A ±J spin glass on the kagome lattice, repeating every 12 sites

The infinite kagome lattice consists of the integer points (x, y) with x and y not both even, with metric R² = x² + xy + y². Spins σ = ±1 have H = −Σ J σσ′, with bonds on the pairs at R² = 1. The couplings have periods (4,0) and (0,4). A cell's sites are a (1,0), b (3,0), c (0,1), d (1,1), e (2,1), f (3,1), g (1,2), h (3,2), i (0,3), j (1,3), k (2,3), l (3,3). Two letters name a bond, which may cross into the next cell. Unless listed, J = 1.

Sample 1: J = −1 on de, gj, ij.
Sample 2: J = −1 on bi, ch, dg, hk, kl.
Sample 3: J = −1 on ac, ak, bi, bl, gj, hk, il, kl.
Sample 4: J = −1 on bi, ef, gi.

Bound each sample's ground-state energy per cell, E₀, over all configurations of the infinite lattice.

Per cell, E = −S + 2W, where S is the sum of the strengths |J|, and W is that sum over the broken (positive) terms. A loop with a negative product of J is frustrated: it must break a bond. If such loops are weighted so that those through each term add to at most its strength, their total weight is at most W. Those tried here repeat no letter, and loops must close in the infinite lattice.

Sample 1 has S = 24. Its shortest candidate has 3 terms (deg), and the best weights give W ≥ 1. Breaking de in every cell would pay for it, but gives acfbij no break. Allowing up to 6 terms (4 candidates) gives 3.
The certificate puts weight 1 on acfbij, adeblk, efhkjg. So E₀ ≥ −24 + 2·3 = −18.
Setting σ = +1 on the whole cell breaks de, gj, ij, so W = 3 and E₀ = −18. The shortest loops proved 33% of W. A ground state can break terms with spare strength only at zero density, and here these are cd, ch, dg, gi, hl, il.

Sample 2 has S = 24. Its shortest candidates have 3 terms (bil, cfh, deg), and the best weights give W ≥ 3.
The certificate puts weight 1 on bil, cfh, deg. So E₀ ≥ −24 + 2·3 = −18.
Setting σ = +1 only on g, i, j, k, and reversing all spins with each step of (4,0) or (0,4), breaks bl, cf, eg, so W = 3 and E₀ = −18. Strength is spare on ac, ad, aj, ak, be, bf, cd, ef, gi, gj, hk, hl, ij, jk, kl.

Sample 3 has S = 24. Its shortest candidates have 3 terms (acd, ajk, bil, gij), and the best weights give W ≥ 4.
The certificate puts weight 1 on acd, ajk, bil, gij. So E₀ ≥ −24 + 2·4 = −16.
Setting σ = +1 only on i, j, k breaks ac, aj, bl, gi, so W = 4 and E₀ = −16. Strength is spare on be, bf, cf, ch, de, dg, ef, eg, fh, hk, hl, kl.

Sample 4 has S = 24. Its shortest candidates have 3 terms (bef, bil, gij), and the best weights give W ≥ 3.
The certificate puts weight 1 on bef, bil, gij. So E₀ ≥ −24 + 2·3 = −18.
Setting σ = +1 on the whole cell breaks bi, ef, gi, so W = 3 and E₀ = −18. Strength is spare on ac, ad, aj, ak, cd, cf, ch, de, dg, eg, fh, hk, hl, jk, kl.

All this took 0.09 s.